Casimir inequalities for a spin-½ Heisenberg strip with two sites and five squares per cell

Each cell n ∈ ℤ has spins aₙ and bₙ of length ½ (ħ = 1), and

H = Σₙ [aₙ·bₙ + aₙ·aₙ₊₁ + bₙ·bₙ₊₁ + bₙ·aₙ₊₂].

Bound the ground-state energy per cell, e, in exact rationals by adding angular momenta.

Bounds and percentage ranges are rounded outwards (lower ends down, upper ends up), but a fraction's decimal after ≈ is rounded to the nearest. The gap and percentages come from the printed bounds.

Averaged over n, let x = ⟨aₙ·bₙ + bₙ·aₙ₊₂⟩/2 and y = ⟨aₙ·aₙ₊₁ + bₙ·bₙ₊₁⟩/2, so that e = 2x + 2y. A block here is two groups of spins, with one coupling inside each and one between them. The pairs in a group of total length A add up to [A(A + 1) − Σs(s + 1)]/2, and groups of lengths A ≥ B have a scalar product in [−B(A + 1), AB]. A block's lowest level, averaged over its images under the lattice's symmetries, is a linear inequality on the means, and a linear program combines these.

Single bonds give x ≥ −3/4 and y ≥ −3/4, so e ≥ −3/2 − 3/2 = −3.

Blocks of three spins:
- a₁·(b₁ + a₂) ≥ −½×(1 + 1), so x + y ≥ −1 (the last optimum had −3/2).
Then e = 2(x + y) ≥ −2. An optimal point is x = −1/2, y = −1/2.

Blocks of four spins:
- b₁·(a₁ + b₂ + a₃) ≥ −½×(3/2 + 1), so 2x + y ≥ −5/4 (was −3/2).
- a₂·(a₁ + b₂ + a₃) ≥ −½×(3/2 + 1), so x + 2y ≥ −5/4 (was −3/2).
Then e = (2/3)(2x + y) + (2/3)(x + 2y) ≥ −5/6 − 5/6 = −5/3 ≈ −1.6667. An optimal point is x = −5/12, y = −5/12.

Blocks of five spins:
- b₂·(b₁ + a₂ + b₃ + a₄) ≥ −½×(2 + 1), so x + y ≥ −3/4 (was −5/6).
Then e = 2(x + y) ≥ −3/2 = −1.5. An optimal point is x = −1/2, y = −1/4. Such blocks of six gain nothing in x and y alone.

All two-group blocks of up to six among seven consecutive spins (ordered a₁, b₁, a₂, …), with 7 unknowns, stay at −3/2.

From above, take products of blocks in which two groups at full length are coupled to their least total spin. The projection theorem gives the moments, and a bond between blocks has their product. Periods of 1, 2, 3 and 4 cells were searched.
- Single spins, repeated every two cells: point a₁, b₂ up and b₁, a₂ down. Then x = −1/4 and y = −1/4, so e ≤ −1.
- Pairs: nothing lower was found.
- Up to four spins, repeated every four cells: couple a₁ + b₂ + a₃ (spin 3/2) with a₂ to total spin 1, pointing up, so that, for example, ⟨a₁·a₂⟩ = −5/12, ⟨aᶻ₁⟩ = 5/12 and ⟨aᶻ₂⟩ = −1/4; likewise b₃ + a₄ + b₅ with b₄, pointing down. Then x = (−5×25/144 − 2×5/12 − 1/16)/8 = −127/576 and y = (−4×5/12 − 4×25/144)/8 = −85/288, so e ≤ −33/32 ≈ −1.0313.

Numerically, weighted clusters of 13 spins certify e ≥ −1.430 (5 s for the best cluster tried), and a matrix-product state of bond dimension 32 certifies e ≤ −1.401 (0.5 s). The gap between the rational bounds −3/2 and −33/32 is 0.469, about 33% of |e| ≈ 1.401. By the numerical bounds, the rational lower bound's own error is 14 to 22% of that gap.

The matrix-product state has x = −0.350 and y = −0.350 (uncertified).

With coupling J on the y bonds, e = 2x + 2Jy. Other blocks then matter too:
- b₁·(a₁ + a₃) ≥ −½×(1 + 1), so x ≥ −1/2.
- a₂·(a₁ + a₃) ≥ −½×(1 + 1), so y ≥ −1/2.

J | optimal x, y | e ≥
0 to 1 | −1/2, −1/4 | −1 − (1/2)J
1 to 4 | −1/4, −1/2 | −1/2 − J